24 spin-polarized electrons on Haldane's sphere at 2l = 40 with V₁ and V₃ repulsion

N = 24 spin-polarized electrons share the 41 orbitals of one Landau level on a sphere, a finite shell with l = 20. That is one flux quantum below the value 2l = (5/3) N + 1 of Jain's ν = 3/5 state. With n_m the number of pairs of angular momentum 2l − m (m odd), and Haldane's pseudopotentials V_m as coefficients,
H = n₁ + 0.75 n₃.
Bound the ground-state energy E.

Bounds are rounded outwards (lower ones down, upper ones up), and the certificate's constant down. Gaps come from the printed numbers, and the shares of the excess are rounded to sum to 100%.

The 20 numbers n_m ≥ 0 sum to 276. Spread evenly over the pair states they give 45.52, the mean energy of all 1.5×10¹¹ states. The occupations 11100000011111111111100000000011111111100 of the L_z orbitals give E ≤ 38.90. An unrestricted determinant (0.5 s) gives E ≤ 38.47. Gaps to the best upper bound are given as shares of the 7.05 gained below that mean.

Minimizing ⟨H⟩ over mean n_m, under conditions that every state obeys, bounds E from below. The rank-k density multipole has the square G_k = 24 + 2 Σ R_k(m) n_m ≥ 0, where the 6j symbol in R_k(m) = 41(−1)^m{20 20 40−m; 20 20 k} makes it a polynomial in x = (40 − m)(41 − m)/840 − 1: R₁ = x, R₂ = (840 x² + x − 280)/559. The 17 holes form h_m = n_m − (7/41) w_m ≥ 0 pairs in a channel of w_m states, so n₁ ≥ 553/41, n₃ ≥ 525/41, n₅ ≥ 497/41 and so on.
The G_k with k ≤ 2 leave the bound at the trivial 0.
With G₁, …, G₃ alone, the minimum 0.36 has n₁ ≈ 0.362, n₅ ≈ 138.81, n₂₁ ≈ 59.83 and n₂₃ ≈ 77.00, where R₃ ≈ 0.298, −0.439, 0.413, 0.314 and G₁ = G₂ = G₃ = 0. Dually, with rounded multipliers, every V_m ≥ 0.0711 + 0.4736 R₁ + 0.6029 R₂ + 0.5306 R₃, and Σ R_k n_m ≥ −12, so E ≥ 276·0.0711 − 12·1.6071 ≥ 0.33.
With G₁, …, G₄ alone, the minimum 16.30 has n₁ ≈ 16.31, n₅ ≈ 101.84, n₁₇ ≈ 87.51, n₁₉ ≈ 42.52 and n₃₉ ≈ 27.82, where R₄ ≈ 0, −0.300, −0.001, −0.202, 0.976 and G₁ = G₂ = G₃ = G₄ = 0. Dually, again with rounded multipliers, every V_m ≥ 0.1336 + 0.4349 R₁ + 0.5749 R₂ + 0.4890 R₃ + 0.2166 R₄, so E ≥ 276·0.1336 − 12·1.7154 ≥ 16.28.
With G₁, …, G₅ alone, the minimum 20.36 has n₁ ≈ 20.36, n₅ ≈ 88.37, n₁₃ ≈ 6.04, n₁₅ ≈ 100.67, n₂₇ ≈ 12.94 and n₂₉ ≈ 47.61, where R₅ ≈ −0.240, 0.073, −0.172, −0.327, 0.418, 0.315 and G₁ = G₂ = G₃ = G₄ = G₅ = 0.
With G₁, …, G₈ alone, the minimum 20.50 has n₁ ≈ 20.50, n₅ ≈ 87.71, n₁₃ ≈ 14.07, n₁₅ ≈ 90.59, n₂₇ ≈ 38.89, n₂₉ ≈ 20.08 and n₃₉ ≈ 4.16, where R₈ ≈ −0.443, −0.014, 0.206, −0.077, 0.081, −0.228, 0.914 and G₁ = G₂ = G₃ = G₄ = G₅ = G₈ = 0.
Each row gives the bound, and the multipole that its minimum violates most, both from unrounded n_m.
conditions | E ≥ | gap | worst multipole | time
G_k, k ≤ 2 | 0.00 | 546% | G₃ = −255 | 1 ms
G_k, k ≤ 3 | 0.36 | 541% | G₄ = −168 | 2 ms
G_k, k ≤ 4 | 16.30 | 314% | G₅ = −98 | 3 ms
G_k, k ≤ 5 | 20.36 | 257% | G₉ = −91 | 4 ms
G_k, k ≤ 6 | 20.36 | 257% | G₉ = −91 | 4 ms
G_k, k ≤ 8 | 20.50 | 255% | G₉ = −111 | 6 ms
G_k, k ≤ 10 | 22.64 | 225% | G₁₁ = −89 | 8 ms
G_k, k ≤ 12 | 26.50 | 170% | G₁₉ = −26 | 20 ms
G_k, k ≤ 16 | 26.51 | 170% | G₁₉ = −27 | 40 ms
G_k, k ≤ 20 | 28.17 | 146% | G₂₁ = −19 | 60 ms
G_k, k ≤ 28 | 28.29 | 144% | all ≥ 0 | 80 ms
all G_k, holes | 29.61 | 126% | all ≥ 0 | 0.3 s

A rounded certificate for the full linear program subtracts
0.2369 G₁ + 0.2785 G₂ + 0.2201 G₃ + 0.1141 G₄ + 0.0293 G₅ + 0.0147 G₈ + 0.0279 G₉ + 0.0164 G₁₀ + 0.0288 G₁₇ + 0.0476 G₁₈ + 0.038 G₁₉ + 0.0293 G₂₀ + 0.0127 G₃₄ + 0.3589 h₃ + 0.0028 h₁₁ + 0.0179 h₁₃ + 0.0113 h₂₅ + 0.0023 h₂₇ + 0.0065 h₃₁
from H, leaving the constant −21.37975 and pair energies ≥ 0.18469. So E ≥ 276·0.18469 − 21.37975 ≥ 29.59. The best trial state's excess of 8.88 over that sits, by unrounded values, in h₃ (32%), G₄ (10%), G₅ (10%), G₃ (10%), G₂ (7%) and G₁₈ (6%), with the other 25% in smaller terms. The unrounded certificate, which isn't printed, proves the stronger 29.61.

For cubic O, O†O + OO† has no three-body part, so it constrains the n_m too. Its positivity for O = a†a†a† (T1: 55 blocks up to 7×7, 0.2 s) gives 31.61 (gap 97%). Adding O = a†a†a (T2: 59 blocks up to 20×20, 0.6 s) gives 34.71 (gap 53%). In all, 34.71 ≤ E ≤ 38.47, with the lower bound from the run with T2, whose own certificate isn't printed.

The mean n_m for m ≤ 19 at each optimum, and the structure factor from all the unrounded n_m (uncertified):
m | x | spread evenly | linear program | + T1, T2 | best trial
1 | 0.86 | 26.59 | 20.01 | 21.79 | 22.98
3 | 0.67 | 25.24 | 12.80 | 17.24 | 20.65
5 | 0.50 | 23.90 | 49.46 | 36.14 | 25.56
7 | 0.34 | 22.55 | 21.93 | 22.78 | 26.31
9 | 0.18 | 21.20 | 19.94 | 22.51 | 24.59
11 | 0.04 | 19.86 | 10.07 | 18.40 | 20.81
13 | −0.10 | 18.51 | 9.39 | 14.44 | 17.32
15 | −0.23 | 17.17 | 22.13 | 16.32 | 15.04
17 | −0.34 | 15.82 | 17.38 | 18.02 | 14.01
19 | −0.45 | 14.47 | 23.41 | 15.66 | 13.67
G_k/24 for k = 1, …, 12, linear program: 0, 0, 0, 0, 0, 2.99, 0.41, 0, 0, 0, 0.43, 0.96.
+ T1, T2: 0.01, 0.05, 0.11, 0.18, 0.84, 1.25, 0.53, 0.30, 0.20, 0.28, 0.42, 0.63.
Best trial: 0.04, 0.10, 0.16, 0.32, 1.24, 0.44, 0.38, 0.40, 0.45, 0.48, 0.52, 0.54.

Adding ⟨H⟩ ≤ 38.47 and extremizing each quantity proves that every ground state has 16.84 ≤ ⟨n₁⟩ ≤ 26.51, 14.92 ≤ ⟨n₃⟩ ≤ 28.84, 0.97 ≤ ⟨G₅⟩ ≤ 43.34 and G₁ ≤ 14.5. As L(L + 1) = 420 G₁, its angular momentum is L ≤ 77, out of a possible 204.